Raising a lower bound a few operators at a time: 8 electrons in 6 orbitals of [O=CH···H···NO]⁻ with H1 1.15 Å from C and 1.76 Å from N

The reacting complex [O=CH···H···NO]⁻, with H1 1.15 Å from C and 1.76 Å from N, in a straight line. It lies in the xy plane. Bond lengths in Å: N–O6 1.20. We keep 8 electrons in 6 atom-centred combinations of RHF/6-31G* orbitals, and freeze the other 24. They are 1 = sp(N), 2 = p(N), 3 = pz(N), 4 = pz(O6), 5 = s(H1), 6 = sp(C→H1).

Let a_p and b_p remove an up and a down electron from orbital p, and E_pq = a_p†a_q + b_p†b_q. Then H = Σ h_pq E_pq + ½ Σ (pq|rs) (E_pq E_rs − δ_qr E_ps) is defined by these rounded integrals, with h_pq = h_qp and (pq|rs) = (qp|rs) = (rs|pq). Any others are set to zero. That can drop small repulsion integrals, apart from their mean field, which we add to h. With that and the rounding, this H is only a model of the active space. Energies are in millihartree.
h11 = −3652, h22 = −3297, h33 = −3359, h44 = −2544, h55 = −2418, h66 = −2119, h12 = 96, h15 = −96, h16 = 7, h25 = 82, h26 = −6, h34 = −108, h56 = −420
(11|11) = 753, (11|22) = 649, (11|33) = 663, (11|44) = 327, (11|55) = 333, (11|66) = 218, (22|22) = 693, (22|33) = 640, (22|44) = 371, (22|55) = 316, (22|66) = 208, (33|33) = 733, (33|44) = 391, (33|55) = 297, (33|66) = 202, (44|44) = 792, (44|55) = 216, (44|66) = 163, (55|55) = 815, (55|66) = 499, (66|66) = 817
(12|12) = 113, (13|13) = 113, (14|14) = 2, (15|15) = 5, (23|23) = 37, (25|25) = 6, (34|34) = 7, (56|56) = 14
(11|12) = −17, (11|15) = −3, (11|16) = 15, (11|25) = 10, (11|26) = −9, (11|34) = −23, (11|56) = −4, (22|12) = −2, (22|16) = 11, (22|25) = 15, (22|26) = −11, (22|34) = −12, (22|56) = −4, (33|12) = −9, (33|15) = −3, (33|16) = 12, (33|25) = 14, (33|26) = −10, (33|34) = −14, (33|56) = −4, (44|12) = −5, (44|16) = 2, (44|25) = 4, (44|26) = −3, (44|34) = −14, (55|12) = −61, (55|15) = −24, (55|16) = −6, (55|25) = −2, (55|26) = 7, (55|34) = −2, (55|56) = 21, (66|12) = −29, (66|15) = −19, (66|16) = −3, (66|25) = 6, (66|56) = 8
(12|15) = 3, (12|16) = −2, (12|25) = 9, (13|14) = −10, (13|23) = 2, (13|36) = 2, (15|25) = −3, (15|56) = −2, (16|56) = −2, (25|56) = 2

E₀ is the lowest energy of this finite-basis H for 8 electrons with total spin 0. ⟨H⟩ is linear in the moments γ_pq = ⟨E_pq⟩ and Γ(pq|rs) = ⟨E_pq E_rs⟩ − δ_qr γ_ps, the spin-free one- and two-electron reduced density matrices (RDMs). As H is real, we can take the state to be real, with γ_pq = γ_qp and Γ(pq|rs) = Γ(rs|pq) = Γ(qp|sr). Minimizing ⟨H⟩ over all values of the moments that meet a chosen set of necessary conditions is a semidefinite program, and gives a lower bound (the variational 2-RDM method, or bootstrap).

Our operators are the excitations E_pq, the triplet excitations M_pq = √6 b_p†a_q, the singlet pairs S_pq = b_q a_p + b_p a_q, the triplet pairs T_pq = √6 a_q a_p, the hole pairs S† and T†, and c_p = √2 a_p and c†. The square roots only clear fractions. Averaging a state over all directions of its spin leaves γ and Γ unchanged, so we always do so, for trial states too. Then γ and Γ determine the averages of our operators' products. Normal ordering gives
⟨M_pq†M_rs⟩ = 3δ_pr γ_qs − Γ(qp|rs) − 2Γ(qs|rp)

The N-representability conditions that we impose are:
- Sum rules, two for the number of electrons and one for the total spin: Σ γ_pp = 8, Σ_r Γ(pq|rr) = 7γ_pq and Σ_r Γ(pr|rq) = −2γ_pq.
- Box bounds: 0 ≤ γ_pp ≤ 2, 0 ≤ Γ(pp|qq) ≤ 4, and any other γ is within ±1 and Γ within ±2.
- ⟨A†A⟩ ≥ 0 for each single operator A above.
- The square O†O has ⟨O†O⟩ ≥ 0 for every real combination O of the operators in a chosen basis, so that their moment matrix ⟨A†B⟩ is positive semidefinite. It has a block for each type of operator, and the constant 1 counts as type E. Complete blocks give the P (S, T), Q (S†, T†) and G (E, M) conditions.

This H is small enough to diagonalize, so we do that first. To make a trial state, we take the main kets of the exact lowest state, and optimize and round their amplitudes. This trial state, which we don't normalize, gives an upper bound. In its kets, pq creates the singlet pair a_p†b_q† + a_q†b_p†, and pp creates a_p†b_p†.
ψ = 50|11 22 44 66⟩ + 47|11 22 34 66⟩ + 44|11 22 44 56⟩ + 40|11 22 34 56⟩ + 27|11 22 44 55⟩ + 24|11 22 34 55⟩ + 18|11 22 33 66⟩ + 15|11 22 33 56⟩ − 14|11 25 34 66⟩ − 12|11 25 44 66⟩ + 11|11 26 34 55⟩ + 10|11 26 44 55⟩ + 10|15 22 34 66⟩ + 9|11 22 33 55⟩ + 9|15 22 44 66⟩ − 8|16 22 34 55⟩ − 8|16 22 44 55⟩ − 6|11 25 33 66⟩ + 5|11 26 33 55⟩ − 5|22 33 44 56⟩ − 5|22 33 44 66⟩ + 4|15 22 33 66⟩ − 4|16 22 33 55⟩ − 3|22 33 44 55⟩ − 2|11 33 44 56⟩ − 2|11 33 44 66⟩ + 2|11 34 55 66⟩ + 2|12 34 55 66⟩ + |12 44 55 66⟩ + |22 34 55 66⟩ + |25 33 44 66⟩
Its energy is U ≈ −13873.641, and its correlation energy, counted from the determinant of its most occupied natural orbitals, is 49. The orbitals hold 1.95, 1.92, 0.71, 1.30, 0.82 and 1.31 electrons, each rounded separately. By the gap we mean U minus the lower bound, and by a gain or loss a rise or fall of the lower bound. We also solve with complete blocks beforehand, and use that bound and E₀ to judge our progress and decide when to stop.

We start from 52 operators, and add 7 by a quick search that, after each solve, takes the candidate with the highest estimated gain per operator. That gives this basis:
Complete blocks: E, T
Block M: M34, M44
Block S†: S11†, S22†, S33†, S34†, S44†
The bound is then −13909.7.

At each step we look for single operators or small groups that would rule out the current minimizer, and shortlist them, mainly by cheap estimates that use ψ. We try each candidate by solving again, and keep the one that raises the bound most per operator. Those that we show or work through are picked afterwards: the winner, and a sample that favours large gains and violations. Choices are made before rounding, and ties or very near ties are broken arbitrarily. Gains, losses and computed bounds follow from the rounded gaps, so a very small gain or loss shows as zero. Moments, matrix entries, weights and other diagnostics are each rounded from unrounded values, so they can disagree in the last digits, or show as zero when small. Numbers are computed in floating point unless they are called proved. Proved bounds are rounded outwards, and the windows between them come from the printed numbers, as do percentages. By the minimizer we mean the optimal moments, taken near their analytic centre if they aren't unique.

The dual solution is a certificate: it writes ⟨H⟩ as the bound plus nonnegative terms, such as weighted squares. A term's slack is its value in ψ, so the slacks add up to the gap and show where the bound, or ψ, falls short. In a tight certificate, an operator's square can therefore have a large weight only if the operator nearly annihilates ψ. A certificate's split into squares isn't unique, so squares that we quote in different places can come from different splits. If a square averages to −v at the minimizer, forcing it up to zero should raise the bound by about kv²/2, where k is its stiffness. A new operator often gains more than that, since it allows other squares too. One extra solve gives the stiffness of every square: 1/k = gᵀ(∇²Φ)⁻¹g, where g is the gradient of that average with respect to the independent moments, and Φ = −μ Σ log det is the interior-point solver's barrier, summed over the blocks and scalar inequalities, at the central path's point with μ = gap/200.

Step 1. The gap is 36.1. We try 31 candidates, and show 8.
Slack in each block or other part of the certificate, leaving out any that rounds to zero: single operators 2.5, E 32.1, M 0.4, S† 1.1.
The off-diagonal moments that lower the minimizer's energy most, relative to ψ, are Γ(13|13) = −0.13 (−0.07 in ψ; coefficient 113 in ⟨H⟩, counting every term with this moment), γ25 = −0.339 (−0.308 in ψ; coefficient 164 in ⟨H⟩) and γ15 = 0.246 (0.227 in ψ; coefficient −192 in ⟨H⟩).
add | lowest eigenvector of the enlarged matrix | eigenvalue −v | eigenvector's square in ψ | k | kv²/2 | gain
M33 | 0.8 M44 + 0.5 M33 + 0.3 M34 | −0.039 | 0.0019 | 690 | 0.5 | 1.0
M43 | 0.7 M44 + 0.5 M34 − 0.5 M43 | −0.016 | 0.0027 | 1100 | 0.1 | 0.5
M55, M56, M65 | 0.7 M65 + 0.6 M55 − 0.3 M56 − 0.1 M34 + … | −0.24 | 0.11 | 220 | 6.3 | 14.6
S55, S56, S66 | 0.7 S56 − 0.6 S55 − 0.4 S66 | −0.18 | 0.066 | 600 | 10 | 14.4
S12† | 0.7 S12† − 0.5 S22† + 0.4 S11† + 0.1 S33† + … | −0.040 | 0.0056 | 290 | 0.2 | 0.4
S55†, S56†, S66† | 0.6 S66† + 0.5 S56† + 0.4 S22† + 0.4 S55† + … | −0.24 | 0.11 | 200 | 5.8 | 13.8
S56†, S66† | 0.8 S66† + 0.6 S22† + 0.3 S56† − 0.05 S34† + … | −0.14 | 0.041 | 330 | 3.2 | 9.4
S66† | 0.9 S22† + 0.5 S66† − 0.08 S34† − 0.06 S44† + … | −0.081 | 0.11 | 200 | 0.7 | 0.8
We keep M55, M56 and M65. The operator M56 − 1.3 M55 takes an electron from the antibonding combination of sp(C→H1) and s(H1), φ6 − 1.3φ5 (where φ_p is orbital p), which holds only 0.14 electrons. So its square averages to only 0.64 in ψ, against 2.1 for M56 alone. The new certificate has M56 in the square of M65 + 0.77 M55 − 0.2 M56 − 0.12 M44 + …, with weight 88.

Step 2. The gap is 21.46. We try 30 candidates, and show 7.
Terms with most slack, taking at most one from each block: the square of E55 + 0.76 E66 − 0.32 E25 − 2.23 + … with weight 325 has 6; the square of S13† with weight 65 has 1.8.
(a) The minimizer has Γ(56|56) = 0.26 (0.33 in ψ; coefficient 14 in ⟨H⟩) and Γ(55|66) = 0.81 (0.73 in ψ). For A = M65, B = M56, C = M66 and D = M55,
⟨A†A⟩ = 3γ55 − 2Γ(55|66) − Γ(56|65) = 0.647
⟨A†B⟩ = −3Γ(56|56) = −0.793, ⟨B†B⟩ = 3γ66 − 2Γ(55|66) − Γ(56|65) = 2.03
⟨A†C⟩ = 3γ56 − 3Γ(56|66) = 0.786, ⟨B†C⟩ = −3Γ(56|66) = −1.816, ⟨C†C⟩ = 3γ66 − 3Γ(66|66) = 1.63
⟨A†D⟩ = −3Γ(55|56) = −1.049, ⟨B†D⟩ = 3γ56 − 3Γ(55|56) = 1.553, ⟨C†D⟩ = −Γ(55|66) − 2Γ(56|65) = −1.404, ⟨D†D⟩ = 3γ55 − 3Γ(55|55) = 1.77
So O = A − 0.9B − 0.9C + 0.7D has ⟨O†O⟩ = −0.11, against 0.015 in ψ.
Adding M66 would give the enlarged matrix the lowest eigenvalue −0.043, whose eigenvector's square has stiffness 850, which suggests a gain of 0.79. It gains 2.34.
(b) The minimizer has Γ(25|25) = −0.099 (0.02 in ψ; coefficient 6 in ⟨H⟩), Γ(25|52) = −0.622 (−0.69 in ψ; coefficient 6 in ⟨H⟩), Γ(22|55) = 1.544 (1.523 in ψ), γ22 = 1.87, γ25 = −0.35, γ55 = 0.855, Γ(25|55) = −0.137 and Γ(55|55) = 0.27. For O = M25 − 0.3 M55 − 0.1 M52,
⟨O†O⟩ = [3γ55 − 2Γ(22|55) − Γ(25|52)] + 0.09[3γ55 − 3Γ(55|55)] + 0.01[3γ22 − 2Γ(22|55) − Γ(25|52)] + 1.8Γ(25|55) + 0.6Γ(25|25) + 0.06[3γ25 − 3Γ(25|55)] = 0.099 + 0.158 + 0.031 − 0.247 − 0.059 − 0.038 = −0.056, against 0.025 in ψ.
Adding M25 and M52 would give eigenvalue −0.10 and stiffness 190, so we expect 1.0. They gain 1.69, and separately they gain 0.26 and 0.85.
Gains from other candidates: M16 → 0.03; M22 → 1.46; M33 and M43 → 2.51; S16† → 0.07; T13†, T14† and T35† → 1.48.
We keep M66, which flips the spin in sp(C→H1). The operator M66 + 0.8 M56 puts an electron into the bonding combination of sp(C→H1) and s(H1), φ6 + 0.8φ5, which already holds 1.99 electrons. So its square averages to only 0.008 in ψ, against 1.6 for M66 alone. The new certificate has M66 in the square of M65 + 0.66 M55 − 0.53 M56 − 0.52 M66 + …, with weight 55, and its cross terms with M66 supply −169 of the coefficient −840 of γ56 in ⟨H⟩.

Step 3. The gap is 19.12. We try 27 candidates, and show 7.
Slack by part: single operators 2.1, E 14.9, M 1.1, S† 0.9, T 0.1.
Off the diagonal, the energy is lowered most by γ25 = −0.35 (−0.31 in ψ; coefficient 164 in ⟨H⟩), Γ(13|13) = −0.12 (−0.07 in ψ; coefficient 113 in ⟨H⟩) and γ15 = 0.248 (0.227 in ψ; coefficient −192 in ⟨H⟩).
The minimizer has Γ(33|33) = 0.150 (0.10 in ψ), Γ(33|44) = 0.650 (0.624 in ψ), γ33 = 0.724, γ44 = 1.301, Γ(34|43) = 0.575 and Γ(44|44) = 0.695. For O = M33 + M44,
⟨O†O⟩ = [3γ33 − 3Γ(33|33)] + [3γ44 − 3Γ(44|44)] − 2[Γ(33|44) + 2Γ(34|43)] = 1.722 + 1.818 − 3.600 = −0.060, against 0 in ψ.
Adding M33 would give eigenvalue −0.041 and stiffness 720, so we expect 0.61. It gains 1.21.
Other candidates:
add | eigenvector | −v | in ψ | k | kv²/2 | gain
M33, M43 | 0.7 M43 + 0.6 M33 + 0.2 M44 − 0.2 M56 + … | −0.10 | 0.003 | 220 | 1.1 | 3.39
M43 | 0.6 M43 − 0.5 M66 − 0.5 M56 − 0.4 M44 + … | −0.046 | 0.0024 | 320 | 0.34 | 0.61
S12† | 0.7 S12† − 0.5 S22† + 0.4 S11† + 0.2 S33† + … | −0.027 | 0.0044 | 300 | 0.11 | 0.21
S23†, S24† | 0.8 S23† + 0.7 S24† | −0.075 | 0.0068 | 490 | 1.4 | 1.83
S66† | 0.9 S22† + 0.4 S66† − 0.1 S44† − 0.1 S34† + … | −0.051 | 0.058 | 290 | 0.38 | 0.48
T13†, T14†, T35† | 0.8 T13† − 0.5 T14† − 0.3 T35† | −0.044 | 0.0039 | 1800 | 1.7 | 1.66
We keep M33 and M43. The operator M33 − 0.7 M34 takes an electron from the antibonding combination of pz(N) and pz(O6), φ3 − 0.7φ4, which holds only 0.08 electrons. So its square averages to only 0.13 in ψ, against 1.8 for M33 alone. The new certificate has M33 in the square of M33 + 0.62 M43 − 0.47 M34 + 0.31 M66 + …, with weight 48, and its cross terms with M33 supply −135 of the coefficient −216 of γ34 in ⟨H⟩.

Step 4. The gap is 15.73. We try 26 candidates, and show 6.
Terms with most slack: the square of E55 + 0.93 E66 − 0.36 E25 − 2.51 + … with weight 319 has 3.7; the square of S11† + 0.62 S22† + 0.3 S33† + 0.18 S44† + … with weight 80 has 1.0.
Gains from some candidates: M11 → 0.28; M26 → 0.05; S12† → 0.19; S55† → 0.30; S56† and S66† → 1.04; T13† and T35† → 1.14.
A larger group can help where its members can't. So when progress is slow, we may also add many of a block's operators at once, and repeatedly drop those that the certificate needs least. Of the groups along the way that are small enough for one step (never over 14) and keep over 15% of the gain that the pruning starts with, we take the one that gains most per operator. Blocks that are hardly violated or lack fewer than four operators are left out. A dash means that the operators added gain too little to be worth pruning, or that pruning left no such group.
block | lowest eigenvalue if complete | missing operators | gain from all | group left by pruning | its gain | per operator
M | −0.16 | 28 | 6.44 | M14, M15, M25, M31, M41, M51, M52, M54 | 4.18 | 0.52
S | −0.055 | 21 | 2.22 | S11, S12, S15, S16, S22, S25, S26, S55, S56, S66 | 2.01 | 0.20
S† | −0.10 | 16 | 7.40 | S12†, S13†, S15†, S23†, S25†, S35†, S56†, S66† | 5.00 | 0.63
T† | −0.062 | 15 | 2.55 | T13†, T14†, T35† | 1.73 | 0.58
We keep S12†, S13†, S15†, S23†, S25†, S35†, S56† and S66†.

Step 5. The gap is 10.73. We try 26 candidates, and show 7.
Slack by part: E 8.2, M 0.5, S† 2.0.
Terms with most slack: the square of E55 + 0.83 E66 − 0.3 E25 − 1.47 + … with weight 303 has 2.7; the square of S11† + 0.58 S22† + 0.21 S33† + 0.2 S66† + … with weight 107 has 0.8.
Off the diagonal, the energy is lowered most by γ25 = −0.332 (−0.308 in ψ; coefficient 164 in ⟨H⟩), Γ(13|13) = −0.099 (−0.069 in ψ; coefficient 113 in ⟨H⟩), γ15 = 0.238 (0.227 in ψ; coefficient −192 in ⟨H⟩) and Γ(12|55) = 0.100 (0.086 in ψ; coefficient −122 in ⟨H⟩).
The minimizer has Γ(33|44) = 0.649 (0.624 in ψ) and Γ(11|34) = 1.731 (1.716 in ψ; coefficient −46 in ⟨H⟩). For A = M11, B = M43, C = M34 and D = M51,
⟨A†A⟩ = 3γ11 − 3Γ(11|11) = 0.143
⟨A†B⟩ = −Γ(11|34) − 2Γ(13|41) = −0.026, ⟨B†B⟩ = 3γ33 − 2Γ(33|44) − Γ(34|43) = 0.286
⟨A†C⟩ = −Γ(11|34) − 2Γ(13|41) = −0.026, ⟨B†C⟩ = −3Γ(34|34) = −0.75, ⟨C†C⟩ = 3γ44 − 2Γ(33|44) − Γ(34|43) = 2.04
⟨A†D⟩ = −3Γ(11|15) = −0.70, ⟨B†D⟩ = −2Γ(13|45) − Γ(15|43) = −0.07, ⟨C†D⟩ = −2Γ(14|35) − Γ(15|34) = 0.05, ⟨D†D⟩ = 3γ11 − 2Γ(11|55) − Γ(15|51) = 3.40
So O = A + 0.8B + 0.3C + 0.2D has ⟨O†O⟩ = −0.068, against 0.0051 in ψ.
Adding M11 and M51 would give eigenvalue −0.050 and stiffness 520, so we expect 0.65. They gain 1.31, and separately they gain 0.22 and 0.05.
Other candidates:
add | eigenvector | −v | in ψ | k | kv²/2 | gain
M25 | 0.7 M25 + 0.6 M43 + 0.3 M33 − 0.2 M34 + … | −0.044 | 0.0071 | 280 | 0.27 | 0.47
M26 | 0.7 M26 − 0.7 M43 − 0.1 M33 − 0.1 M56 + … | −0.042 | 0.0076 | 120 | 0.11 | 0.39
S14† | 0.8 S13† − 0.6 S14† + 0.2 S35† − 0.05 S23† | −0.022 | 0.0010 | 1300 | 0.31 | 0.31
S16† | 0.8 S16† − 0.5 S11† + 0.2 S15† − 0.2 S33† + … | −0.029 | 0.0056 | 580 | 0.24 | 0.40
S24† | 0.8 S24† + 0.6 S23† + 0.1 S13† + 0.09 S35† | −0.030 | 0.0077 | 680 | 0.31 | 0.30
T13†, T35† | T13† − 0.2 T35† | −0.020 | 0.0030 | 2400 | 0.48 | 0.82
We keep M11 and M51. To see why M11 and M51 go together, note that M11|15 22 34 66⟩ = −M51|11 22 34 66⟩. These kets have amplitudes 10 and 47 in ψ, so they cancel in M11 + 0.21 M51. Its square averages to 0.0029 in ψ, against 0.13 for M11 alone. The new certificate has M51 in the square of M11 + 0.62 M33 + 0.47 M43 + 0.21 M51 + 0.019 M66 + …, with weight 73, and its cross terms with M51 supply −1.2 of the coefficient −4 of Γ(16|65) in ⟨H⟩.

Step 6. The gap is 9.42. We try 23 candidates, and show 7.
The minimizer has Γ(24|35) = 0.16 (0.12 in ψ; coefficient 0 in ⟨H⟩) and Γ(33|44) = 0.647 (0.624 in ψ). For A = M43, B = M25, C = M33 and D = M66,
⟨A†A⟩ = 3γ33 − 2Γ(33|44) − Γ(34|43) = 0.285
⟨A†B⟩ = −2Γ(24|35) − Γ(25|34) = −0.069, ⟨B†B⟩ = 3γ55 − 2Γ(22|55) − Γ(25|52) = 0.112
⟨A†C⟩ = −3Γ(33|34) = −0.710, ⟨B†C⟩ = −2Γ(23|35) − Γ(25|33) = 0.059, ⟨C†C⟩ = 3γ33 − 3Γ(33|33) = 1.80
⟨A†D⟩ = −Γ(34|66) − 2Γ(36|64) = −0.01, ⟨B†D⟩ = −Γ(25|66) − 2Γ(26|65) = −0.38, ⟨C†D⟩ = −Γ(33|66) − 2Γ(36|63) = −0.01, ⟨D†D⟩ = 3γ66 − 3Γ(66|66) = 1.58
So O = A + 0.9B + 0.4C + 0.2D has ⟨O†O⟩ = −0.065, against 0.015 in ψ.
Adding M25 would give eigenvalue −0.039 and stiffness 260, so we expect 0.20. It gains 0.44.
Other candidates:
add | eigenvector | −v | in ψ | k | kv²/2 | gain
M26 | 0.7 M43 − 0.6 M26 + 0.2 M33 + 0.1 M56 + … | −0.032 | 0.0071 | 150 | 0.08 | 0.21
M26, M52, M62 | 0.6 M43 − 0.5 M26 − 0.4 M62 − 0.3 M52 + … | −0.066 | 0.013 | 100 | 0.22 | 0.88
M52 | 0.4 M55 − 0.4 M43 + 0.4 M34 + 0.2 M52 + … | −0.019 | 0.018 | 1300 | 0.23 | 0.39
S55, S56, S66 | 0.7 S56 − 0.6 S55 − 0.3 S66 | −0.0088 | 0.0071 | 5000 | 0.19 | 0.24
S55† | 0.6 S55† + 0.4 S56† − 0.4 S25† − 0.3 S12† + … | −0.022 | 0.0048 | 690 | 0.17 | 0.53
T23†, T24†, T35† | 0.8 T23† − 0.5 T24† + 0.3 T35† | −0.022 | 0.0075 | 920 | 0.22 | 0.31
We keep S55†, which puts a singlet pair into s(H1). The operator S55† + 1.3 S56† puts an electron into the bonding combination of s(H1) and sp(C→H1), φ5 + 1.3φ6, which already holds 1.99 electrons. So its square averages to only 0.019 in ψ, against 1.3 for S55† alone. The new certificate has S55† in the square of S56† + 0.66 S66† + 0.58 S55† − 0.14 S25† + …, with weight 133, and its cross terms with S55† supply −309 of the coefficient −840 of γ56 in ⟨H⟩.

Step 7. The gap is 8.89. We try 21 candidates.
As a check, we then solve for each operator not yet in block M, with these gains: M12 → 0.09; M13 → 0.00; M14 → 0.00; M15 → 0.04; M16 → 0.07; M21 → 0.24; M22 → 0.00; M23 → 0.00; M24 → 0.00; M25 → 0.47; M26 → 0.21; M31 → 0.00; M32 → 0.00; M35 → 0.00; M36 → 0.00; M41 → 0.00; M42 → 0.00; M45 → 0.00; M46 → 0.00; M52 → 0.38; M53 → 0.00; M54 → 0.00; M61 → 0.06; M62 → 0.17; M63 → 0.00; M64 → 0.00.
And for each not yet in block S†: S14† → 0.12; S16† → 0.25; S24† → 0.02; S26† → 0.30; S36† → 0.02; S45† → 0.23; S46† → 0.00.
The best of these is also the best of our candidates. We keep M25, which moves an electron from s(H1) to p(N) and flips its spin. The operator M25 + 0.3 M65 puts an electron into the combination of orbitals φ2 + 0.3φ6, which already holds 1.99 electrons. So its square averages to only 0.016 in ψ, against 0.10 for M25 alone. The new certificate has M25 in the square of M11 + 0.9 M33 + 0.86 M43 + 0.42 M25 + 0.35 M65 + …, with weight 19.

With 18 operators added, the bound is −13882.06 and the gap is 8.42. We stop here to keep the program small.

To judge what completing one block would gain, we can add up kv²/2 over the negative eigenvectors that it would have at the last minimizer:
block | lowest eigenvalue | Σ kv²/2 | gain
M | −0.033 | 0.45 | 1.65
S | −0.022 | 0.34 | 0.78
S† | −0.020 | 0.22 | 1.09
T† | −0.033 | 0.51 | 1.33
Completing every block, which gives all of P, Q and G, would leave a gap of 4.03. Adding the T1 and T2 conditions as well, ⟨O†O + OO†⟩ ≥ 0 for every cubic O, would leave 2.007.

To see which of the first 6 choices still matter, we take each out of the final basis in turn:
operators | gain when added | loss if removed now
M55, M56, M65 | 14.6 | 3.69
M66 | 2.34 | 0.48
M33, M43 | 3.39 | 2.32
S12†, S13†, S15†, S23†, S25†, S35†, S56†, S66† | 5.00 | 4.87
M11, M51 | 1.31 | 1.21
S55† | 0.53 | 0.56

Call an orbital full if it holds over 1.5 electrons in ψ, empty if under 0.5, and otherwise half-full. This is what the bound loses when a whole class of operators is taken out of the basis, leaving aside the constant and any linear operators:
block | takes electrons from | puts them into | operators | loss
E | full | full | 4 | 92.1
E | half-full | full | 8 | 36.9
E | full | half-full | 8 | 33.3
E | half-full | half-full | 16 | 861
M | full | full | 1 | 1.17
M | half-full | full | 1 | 0.47
M | half-full | half-full | 8 | 8.75
M | full | half-full | 1 | 0.87
S† | – | full, full | 3 | 29.2
S† | – | full, half-full | 4 | 3.18
S† | – | half-full, half-full | 7 | 30.2
T | full, full | – | 1 | 0.00
T | full, half-full | – | 8 | 0.00
T | half-full, half-full | – | 6 | 0.00

A cheaper search takes the candidate with the highest score per operator at each step, without trying the others. Let −v be the lowest eigenvalue that the candidate's block would have at the minimizer, and s the average in ψ of that eigenvector's square. To offset the factors √6, we divide the violations in blocks M, T and T† by 3 before comparing them. From the same start, each score picks up to 14 operators, and stops sooner if it finds no candidate that fits. These are its picks, and the gap after each:
By the violation v: S66† → 35.3; S55† and S56† → 22.31; S12† → 21.49; S15† → 20.47; S16† → 18.51; S25† → 18.20; S35†, S36†, S45† and S46† → 16.32; S23† → 15.23; S24† → 13.62; S13† → 11.37.
By the relative violation v/(v + s): M33 → 35.1; M43 → 33.5; S12† → 33.2; S25† → 33.0; S26† → 32.7; S16† → 32.5; S15† → 31.0; S56† → 30.7; S66† → 18.74; S55† → 14.45; M25 → 14.17; M26 → 13.75; M15 → 13.40; M16 → 12.97.
By their product v²/(v + s): S55†, S56† and S66† → 22.31; S12† → 21.49; S15† → 20.47; S16† → 18.51; S25† → 18.20; S35†, S36†, S45† and S46† → 16.32; S23† and S24† → 13.62; S13† → 11.37.
By the estimate kv²/2, capped at gap × v/(v + s): S55, S56 and S66 → 21.65; T13†, T14† and T35† → 19.64; M33 → 18.84; M43 → 17.86; S15† → 17.16; T24† → 16.75; S22, S25 and S26 → 15.12; S12† → 14.69.
The search above, which also added many operators at once and pruned them, left 10.73 after 14 operators.

The sum-of-squares certificate for the conditions that we chose, rounded to rational numbers and verified in exact arithmetic, proves E₀ ≥ −13882.07. These are some of its main squares:
weight | operator | slack
353 | E66 + 0.59 E55 − 0.35 E65 − 1.52 + … | 1.9
218 | E55 + 0.43 E65 − 0.34 E56 − 0.6 + … | 0.9
180 | S56† + 0.84 S66† + 0.45 S55† − 0.05 S15† + … | 0.2
108 | E44 − 0.76 E43 − 0.5 E33 − 0.84 + … | 0.7
68 | M11 + 0.53 M33 + 0.44 M43 − 0.28 M34 + … | 0.4
54 | M66 + 0.77 M56 + 0.53 M65 + 0.42 M55 + … | 0.1
The sum E55 + E66 counts the electrons in s(H1) and sp(C→H1) together, and that number fluctuates much less than its parts: its variance is 0.11 in ψ, against 0.39 for E66 alone.

With the trial state, we have proved −13882.07 ≤ E₀ ≤ −13873.64, a window of 8.43, or 17% of ψ's correlation energy. Our earlier diagonalization gave E₀ ≈ −13875.64, so the lower bound is off by 6.43 and the upper by 2.00.